Ground-state bootstrap of coupled anharmonic modes

On the whole of ℝ³, with ħ = 1, H = ½(p_x² + p_y² + p_z²) + V and
  V = 0.5x² + x⁴ + y² + 0.5y⁴ + z² + 0.25z⁴ − 0.1x²y + 0.5xyz + 0.5xz.
Bound the ground energy E₀ on both sides.

Bounds, including derived ones, are rounded outwards (lower ones down, upper ones up). Widths, growth factors and percentages come from the printed numbers, and keep two significant digits.

The ground state is invariant under (x, z) → (−x, −z). The partial derivatives of V are
  V_x = 4x³ − 0.2xy + 0.5yz + x + 0.5z
  V_y = 2y³ − 0.1x² + 0.5xz + 2y
  V_z = z³ + 0.5xy + 0.5x + 2z
Stationarity, ⟨[H, O]⟩ = 0, gives
  O = xp_x: ⟨p_x²⟩ = 4⟨x⁴⟩ − 0.2⟨x²y⟩ + 0.5⟨xyz⟩ + ⟨x²⟩ + 0.5⟨xz⟩
  O = yp_y: ⟨p_y²⟩ = 2⟨y⁴⟩ − 0.1⟨x²y⟩ + 0.5⟨xyz⟩ + 2⟨y²⟩
  O = zp_z: ⟨p_z²⟩ = ⟨z⁴⟩ + 0.5⟨xyz⟩ + 0.5⟨xz⟩ + 2⟨z²⟩
  O = p_y: 2⟨y³⟩ − 0.1⟨x²⟩ + 0.5⟨xz⟩ + 2⟨y⟩ = 0
  O = xp_z − zp_x: −4⟨x³z⟩ + ⟨xz³⟩ + 0.5⟨x²y⟩ + 0.2⟨xyz⟩ − 0.5⟨yz²⟩ + 0.5⟨x²⟩ + ⟨xz⟩ − 0.5⟨z²⟩ = 0
So E₀ = ⟨ε⟩, with ε = 3x⁴ + 1.5y⁴ + 0.75z⁴ − 0.25x²y + 1.25xyz + x² + xz + 2y² + 2z².

Every state has ⟨O†O⟩ ≥ 0, and the ground state also has ⟨O†[H, O]⟩ ≥ 0, as O cannot lower its energy. For O = ∂_x + W, with a polynomial W, these are ⟨P⟩ ≥ 0 and ⟨N⟩ ≥ 0, where
  P = xV_x + W² − W_x, N = ½V_xx − 2WV_x + 0.5|∇W|², and likewise in the other variables.

From below:
  O = ∂_x + 1.5x + 0.2z + 0.1yz: P₁ = 4x⁴ + 0.01y²z² − 0.2x²y + 0.8xyz + 0.04yz² + 3.25x² + 1.1xz + 0.04z² − 1.5
  O = ∂_y + 1.6y − 0.1x² + 0.1xz: P₂ = 0.01x⁴ − 0.02x³z + 0.01x²z² + 2y⁴ − 0.42x²y + 0.82xyz + 4.56y² − 1.6
  O = ∂_z + 0.2x + 1.5z + 0.1xy: P₃ = 0.01x²y² + z⁴ + 0.04x²y + 0.8xyz + 0.04x² + 1.1xz + 4.25z² − 1.5
  ε − 0.5P₁ − 0.5P₂ − 0.5P₃ = 0.995x⁴ + 0.01x³z − 0.005x²y² − 0.005x²z² + 0.5y⁴ − 0.005y²z² + 0.25z⁴ + 0.04x²y + 0.04xyz − 0.02yz² − 0.645x² − 0.1xz − 0.28y² − 0.145z² + 2.3
This equals 2.08 + Σ vᵀGv, where the positive pivots of G's Gaussian elimination show that it is a sum of squares:
  v = (z², y², xz, x², 1), G = [0.25, −0.0275, 0, −0.03, −0.0815; −0.0275, 0.5, 0.042, −0.05, −0.14; 0, 0.042, 0.055, 0.005, −0.032; −0.03, −0.05, 0.005, 0.995, −0.341; −0.0815, −0.14, −0.032, −0.341, 0.22], pivots ≈ 0.25, 0.50, 0.051, 0.98, 0.0074
  v = (yz, xy, z, x), G = [0.05, −0.042, −0.01, 0.012; −0.042, 0.095, 0.008, 0.02; −0.01, 0.008, 0.018, −0.018; 0.012, 0.02, −0.018, 0.037], pivots ≈ 0.050, 0.060, 0.016, 0.0041
Hence E₀ ≥ 2.08.

From above:
  O = ∂_x + 2.7x: N₄ = −21.6x⁴ + 1.08x²y − 2.7xyz + 0.6x² − 2.7xz − 0.1y + 4.145
  O = ∂_y + 2.1y: N₅ = −8.4y⁴ + 0.42x²y − 2.1xyz − 5.4y² + 3.205
  O = ∂_z + 1.8z: N₆ = −3.6z⁴ − 1.8xyz − 1.8xz − 5.7z² + 2.62
  −ε − 0.2N₄ − 0.3N₅ − 0.3N₆ = 1.32x⁴ + 1.02y⁴ + 0.33z⁴ − 0.092x²y + 0.46xyz − 1.12x² + 0.08xz − 0.38y² − 0.29z² + 0.02y − 2.5765
This equals −3.1 + vᵀGv:
  v = (z², y², xz, x², y, 1), G = [0.33, 0, 0, −0.14, 0, −0.145; 0, 1.02, 0, 0, 0, −0.32; 0, 0, 0.28, 0, 0.23, 0.04; −0.14, 0, 0, 1.32, −0.046, −0.56; 0, 0, 0.23, −0.046, 0.26, 0.01; −0.145, −0.32, 0.04, −0.56, 0.01, 0.5235], pivots ≈ 0.33, 1.0, 0.28, 1.3, 0.069, 0.017
Hence E₀ ≤ 3.1.

Give weight 1 to x, y and z and weight 2 to each momentum. Both conditions, for all O up to a total weight, and stationarity, for products of two such O, form a semidefinite program in the moments. Its least and greatest ⟨H⟩ bound E₀, and its duals are checked exactly. The width between the bounds is relative to the zero-point energy, E₀ − min V ≈ 2.42.

constraints | free moments | lower | upper | width | seconds
⟨V⟩ with position moments only | 18 | −0.0001 | none | — | 0.02
weight 2, without ⟨O†[H, O]⟩ ≥ 0 | 16 | 2.13 | none | — | 0.03
weight 2 (13 operators) | 24 | 2.13 | 2.94 | 0.33 | 0.04
weight 3 (32 operators) | 68 | 2.4171 | 2.441 | 0.0099 | 0.3
weight 4 (71 operators) | 135 | 2.4187256 | 2.41897 | 1.0×10⁻⁴ | 3
weight 5 (140 operators) | 274 | 2.41873183 | 2.41873206 | 9.5×10⁻⁸ | 42

Trial states give E₀ ≤ 2.4252 (Hartree product) and E₀ ≤ 2.41873185 (24 oscillator states a variable). The bootstrap's upper bound passes the first at weight 4.

With constraints left out at weight 3, each bound's distance from the opposite end of the best interval, [2.41873183, 2.41873185], grows by the factor in brackets:

restriction | lower | upper
no O above weight 2 mixes variables | 2.4169 (×1.1) | 2.448 (×1.3)
⟨O†O⟩ only without momenta | 1.24 (×720) | 2.86 (×20)
⟨O†[H, O]⟩ ≥ 0 only to weight 2, stationarity kept | 2.13 (×180) | 2.94 (×23)
no O of weight 3 acts on x | 2.26 (×97) | 2.70 (×13)
no O of weight 3 acts on z | 2.369 (×30) | 2.514 (×4.3)

The same constraints bound other means. The further columns are uncertified.

mean of | certified at weight 3 | a loose optimum at weight 2, without ⟨O†[H, O]⟩ ≥ 0 | Hartree product state
y | [0.0082, 0.0128] | 0.013 | 0.0074
x² | [0.2518, 0.2616] | 0.33 | 0.26
y² | [0.2644, 0.2687] | 0.31 | 0.27
z² | [0.2970, 0.3002] | 0.33 | 0.30
x²y² | [0.0667, 0.0765] | 0.10 | 0.069
y²z² | [0.0786, 0.0858] | 0.10 | 0.079
xz | [−0.0235, −0.0197] | −0.037 | 0 within 10⁻⁴
x⁴ | [0.1838, 0.1909] | 0.11 | 0.18
p_x² | [0.983, 1.006] | 0.76 | 0.99

The covariance of x² and y² is in [−0.004, 0.010], which leaves its sign open. A Gaussian with variances 0.25, 0.26 and 0.29, centred at (0, 0.01, 0), gives E₀ ≤ 2.4388, above the best upper bound by 0.83% of the zero-point energy. The harmonic approximation min V + ½Σω, with min V ≈ 0 and ω ≈ 0.89, 1.41, 1.49, gives 1.895, which is provably too low.